Boundary terms in a cluster bound for the Kondo–Heisenberg model on a chain with four-rings and three sites per cell at n = 1

Spin-½ electrons move on an infinite one-dimensional lattice with sites A, B and C in each cell. Each site i also has a localized spin ½, labelled i′. Each cell's bonds, with the far end's cell offset in brackets, are of four types:
  α: A–C
  β: B–C
  γ: A–A(1)
  δ: C–C(1)
Coordination numbers are 3 for A, 1 for B, and 4 for C.

  H = Σ_bonds [−t T_ij + J′ S_i′·S_j′] + Σ_sites J_K S_i·S_i′,

with T_ij = Σ_σ (c†_iσ c_jσ + h.c.) and S_i the spin at i. Here t = 1, J′ = 2 and J_K = 4. There is n = 1 electron per site, and e is the ground-state energy per site.

Take the clusters I = A0 C0 A1 C1 and II = A0 B0 C0 A1, with sites numbered 1 to 4 in that order. Sites are named by position, so B1 is site B of cell 1. Which equalities between the means of equivalent operators raise their lower bound on e most, starting from equal weights?

Bounds are rounded outwards (lower ones down, upper ones up). Gaps and percentages come from the printed numbers.

Averaging a ground state over the lattice's symmetries keeps its energy and gives equivalent terms equal means. So if a cluster operator h has the same total coefficient, for each type of term, as one cell of H, then 3e = ⟨h⟩, which is at least the lowest level λ of h over all sectors of particle number and Sᶻ. Particle–hole symmetry makes a chemical potential unnecessary. A cluster's means refer to the lowest state of h, or to a mixture if there are several. Cluster I has the bonds α 12 34, γ 13, δ 24. Cluster II has the bonds α 13, β 23, γ 14. Equal weights on all their symmetric copies give
  h on I = −0.25(T_12 + T_34) − (1/3) T_13 − T_24 + (2/3)(S_1·S_1′ + S_1′·S_3′ + S_3·S_3′) + (S_2·S_2′ + S_4·S_4′) + 0.5(S_1′·S_2′ + S_3′·S_4′) + 2 S_2′·S_4′,
  h on II = −0.5 T_13 − T_23 − (2/3) T_14 + (4/3)(S_1·S_1′ + S_1′·S_4′ + S_4·S_4′) + 4 S_2·S_2′ + 2(S_2′·S_3′ + S_3·S_3′) + S_1′·S_3′,
and, adding the two λ, e ≥ −4.3978. The largest sector has 346 states. Some of the means that should agree are (uncertified)
  S_1·S_1′ in I −0.399, S_1·S_1′ in II −0.364, S_4·S_4′ in II −0.408;
  S_2·S_2′ in I −0.143, S_3·S_3′ in II −0.538;
  T_12 in I 0.103, T_13 in II 0.530;
  S_1′·S_2′ in I −0.143, S_1′·S_3′ in II −0.164;
  T_13 in I 1.462, T_14 in II 1.438.

Upper bounds come from trial states. Uncorrelated sites, filled at random so as to minimize just the on-site terms, have energy −3. A Fermi sea among frozen local spins (hardly any net spin) gives e ≤ −2.4290. Matrix-product states of bond dimension 16, 40 and 100 give e ≤ −3.4089, −3.5009 and −3.5270. A gap is the distance from a lower bound to −3.5270, relative to the energy −3 + 3.5270 = 0.5270 gained over the uncorrelated sites.

If operators F and G are equivalent in the lattice, a multiple of F − G may be added to h, and the best one forces ⟨F⟩ = ⟨G⟩. Below, operators are averaged over the permutations generated by (1 3)(2 4) in I. We write q_i = n_i − 1, X_ij = Σ_σ (c†_iσ c_jσ + h.c.)(n_i,−σ − ½), Y_ij = Σ_σ (c†_iσ c_jσ + h.c.)(n_i,−σ − n_j,−σ)² and S_ij = ½ c†_i σ c_j + h.c. (σ being the Pauli matrices). For the five types of operator whose means disagree most, among simple ones on up to three orbitals, imposing just the most violated relation gives
  q_2² T_13 in I − q_3² T_14 in II, with mean 0.436: e ≥ −4.3705;
  T_13 in II − T_12 in I, with mean 0.427: e ≥ −4.3766;
  S_2·S_2′ in I − S_3·S_3′ in II, with mean 0.395: e ≥ −4.2798;
  Y_13 in II − Y_12 in I, with mean 0.340: e ≥ −4.3778;
  q_2² in I − q_3² in II, with mean 0.277: e ≥ −4.3410.
Each step below makes such trials and keeps the best, reoptimizing all coefficients. An arrow is a translation, and ~ another symmetry.
step | F | G | their sites | ⟨F⟩, ⟨G⟩ before | both after | lower bound | its rise as a share of the starting gap
1 | S_2·S_2′ in I | S_3·S_3′ in II | C0 → C0 | −0.143, −0.538 | −0.346 | −4.2798 | 14%
2 | T_13 in II | T_12 in I | A0 C0 → A0 C0 | 0.864, 0.132 | 0.297 | −4.2348 | 5.2%
3 | X_14 in I | X_43 in II | A0 C1 ~ A1 C0 | 0.124, 0.030 | 0.075 | −4.2290 | 0.7%
4 | S_2′·S_23 in I | S_3′·S_34 in II | C0 A1 → C0 A1 | 0.140, 0.031 | 0.089 | −4.2234 | 0.6%
5 | S_1′·S_14 in I | S_4′·S_34 in II | A0 C1 ~ A1 C0 | 0.165, 0.063 | 0.125 | −4.2175 | 0.7%
6 | S_1·S_1′ in II | S_1·S_1′ in I | A0 → A0 | −0.358, −0.454 | −0.389 | −4.2150 | 0.3%
7 | S_1·S_23 in I | S_1·S_34 in II | A0 C0 A1 → A0 C0 A1 | 0.004, −0.022 | −0.0003 | −4.2135 | 0.2%
8 | S_1′·S_2′ in I | S_1′·S_3′ in II | A0 C0 → A0 C0 | −0.129, −0.179 | −0.150 | −4.2121 | 0.2%
9 | S_1′·S_4′ in I | S_3′·S_4′ in II | A0 C1 ~ C0 A1 | 0.120, 0.098 | 0.113 | −4.2105 | 0.2%

Steps 3, 4, 5, 7 and 9 bring in operators that h did not contain. Rounded to three decimals, the final certificate adds to h
  1.89(S_2·S_2′ in I − S_3·S_3′ in II) + 0.505(T_13 in II − T_12 in I) − 0.258(X_14 in I − X_43 in II) + 0.517(S_2′·S_23 in I − S_3′·S_34 in II) + 0.537(S_1′·S_14 in I − S_4′·S_34 in II) + 0.135(S_1·S_1′ in II − S_1·S_1′ in I) + 0.398(S_1·S_23 in I − S_1·S_34 in II) + 0.429(S_1′·S_2′ in I − S_1′·S_3′ in II) + 0.456(S_1′·S_4′ in I − S_3′·S_4′ in II).
With 0, 1, 2, … electrons the lowest levels are about −2.10, −3.54, −5.11, −5.37, −5.524, −5.37, −5.11, −3.54, −2.10 on I; −2.56, −4.71, −5.78, −6.72, −7.108, −6.72, −5.78, −4.71, −2.56 on II. The proved minima give e ≥ [−5.5236 − 7.1077]/3 ≥ −4.2105.

Optimizing the weights of H's terms imposes 7 relations and gives −4.2174. Whole families (on any orbitals, primed or not), with P_ij = c†_i↑ c†_i↓ c_j↓ c_j↑ + h.c. and R_kij = c†_k↑ c†_k↓ (c_i↓ c_j↑ + c_j↓ c_i↑) + h.c., add to that:
family | more relations | lower bound | share of that gap closed
+ S_k·S_ij | 4 | −4.2077 | 1.4%
+ q_k² S_i·S_j | 30 | −4.2114 | 0.9%
+ S_i·S_j | 10 | −4.2131 | 0.6%
+ X_ij | 2 | −4.2142 | 0.5%
+ P_ij | 3 | −4.2162 | 0.2%
+ q_i q_j | 3 | −4.2166 | 0.1%
+ q_k² T_ij | 2 | −4.2167 | 0.1%
+ the families on up to two orbitals together | 26 | −4.2074 | 1.4%
+ the families on up to three orbitals together | 64 | −4.2000 | 2.5%
The single families' largest mismatches at the optimized weights are S_1′·S_14 in I 0.120 against S_4′·S_34 in II 0.033; q_2² S_2′·S_3′ in I 0.038 against q_3² S_3′·S_4′ in II 0.019; S_3′·S_4 in II −0.039 against S_1·S_4′ in I −0.075; X_14 in I 0.075 against X_43 in II 0.016; P_34 in II −0.001 against P_14 in I −0.009; q_3 q_4 in II −0.001 against q_1 q_4 in I −0.009; q_4² T_13 in II 0.038 against q_1² T_34 in I −0.004.
The families q_i² q_j², q_i², Y_ij, q_k T_ij and R_kij, with ten relations in all, gain next to nothing alone and have no row. The last row took 14 s from a warm start, and the nine chosen relations reach 95% of its gain over their starting point.

The gap 0.6730 of the best bound splits among the terms of H by the difference of their uncertified means:
term | coefficient per site | mean in the bound | in the best trial state | part of the gap
S_i·S_i′ on A | 4/3 | −0.39143 | −0.56362 | −0.2296
S_i·S_i′ on B | 4/3 | −0.40168 | −0.67822 | −0.3687
S_i·S_i′ on C | 4/3 | −0.38714 | −0.51729 | −0.1735
T_ij on α bonds | −1/3 | 0.12190 | 0.51197 | −0.1300
S_i′·S_j′ on α bonds | 2/3 | −0.11823 | −0.18965 | −0.0476
T_ij on β bonds | −1/3 | 1.46991 | 0.57193 | 0.2993
S_i′·S_j′ on β bonds | 2/3 | −0.51152 | −0.18373 | 0.2185
T_ij on γ bonds | −1/3 | 1.48077 | 0.53203 | 0.3162
S_i′·S_j′ on γ bonds | 2/3 | −0.51097 | −0.17903 | 0.2213
T_ij on δ bonds | −1/3 | 1.48442 | 0.48969 | 0.3316
S_i′·S_j′ on δ bonds | 2/3 | −0.52020 | −0.16712 | 0.2354
These approximate parts add up to 0.6729.

Result: −4.2000 ≤ e ≤ −3.5270, a gap of 128%. The lower bound comes from adding the families on up to three orbitals together, by a separate certificate that is not shown.